The mixture A₆B in a two-dimensional trap, with Gaussian forces

Six bosons A of mass 1 and one particle B of mass 2 move in ℝ², each with p²/2m + ½mx² (ħ = ω = 1). A pair at distance r has V = 0 for AA and V = −0.8 exp(−r²) for AB. E is the ground-state energy.

Bounds, including those on the pairs' levels, are rounded outwards (lower ones down, upper ones up). The gap and percentages come from the printed numbers.

The total mass is 6 + 2 = 8. Post's identity makes H − 1 a sum of pair terms ½wp² + ½kr² + V, with k = mm′/8 and w = (m + m′)²/(8mm′). Bazley's projection certifies their levels.
pair | number | k | w | √(wk) | first order | level ≥
AA | 15 | 1/8 | 1/2 | 0.2500 | 0.2500 + 0 | 0.2500
AB | 6 | 1/4 | 9/16 | 0.3750 | 0.3750 − 0.3200 | −0.0011
So E ≥ 1 + 15 × 0.2500 − 6 × 0.0011 = 4.7434.

The internal kinetic energy of A₆ can be reshared, since any normalized mix of pᵢ − P/N, pⱼ − P′/N′ and two species' relative momentum is conjugate to r, with P and P′ their total momenta. A share s from N bosons of total mass M gives like pairs w = 4s/M, and n unlike pairs √w = Σ√(s(N − 1)²/Mn) + √((M + M′)²/8MM′n). A gives 0.56 (was 3/4) to AA and 0.44 (was 1/4) to AB (0.18 s to optimize).
pair | w, rounded down | √(wk) | first order | level ≥
AA | 0.56 × 2/3 ≥ 0.37333 | 0.2160 | 0.2160 + 0 | 0.2160
AB | [√(0.44 × 25/36) + √(1/9)]² ≥ 0.78518 | 0.4431 | 0.4431 − 0.2886 | 0.1071
Now E ≥ 1 + 15 × 0.2160 + 6 × 0.1071 = 4.8826.

From above take exp(−½Σar²), with a = 0.13 for AA and 0.39 for AB. A pair has ⟨r²⟩ = R and ⟨exp(−r²)⟩ = (1 + R)^(−1), where R is its resistance in a network of conductances a. Modes within A have stiffness 6 × 0.13 + 1 × 0.39 = 1.17. Energies are rounded up.
pair | R | (1/2)a(1/m + 1/m′) | (1/2)kR | ⟨V⟩ | all such pairs
AA | 2/1.17 ≈ 1.7094 | 0.13000 | 0.10684 | 0 | 3.55260
AB | (5/6)/1.17 + 1/2.340 ≈ 1.139601 | 0.29250 | 0.14246 | −0.37390 | 0.36636
With the centre of mass, E ≤ 4.9190.

So 4.8826 ≤ E ≤ 4.9190. The gap 0.0364 is 1.6% of the trial state's Σ|⟨V⟩| = 2.24, and resharing closed 79% of Post's. Gaussians of the unrounded widths overshoot the reshared levels by totals of 0.0006 for AA and 0.0357 for AB, leaving 0.0001 for the trial state's extra kinetic energy and rounding.

Changing only AB gives:
V for AB | A's share to AB | Post | reshared | upper
0.8 exp(−r²) | 0.13 | 8.552 | 8.599 | 8.741
−0.4 exp(−r²) | 0.35 | 5.951 | 5.985 | 5.999
−1.6 exp(−r²) | 0.59 | 1.961 | 2.472 | 2.553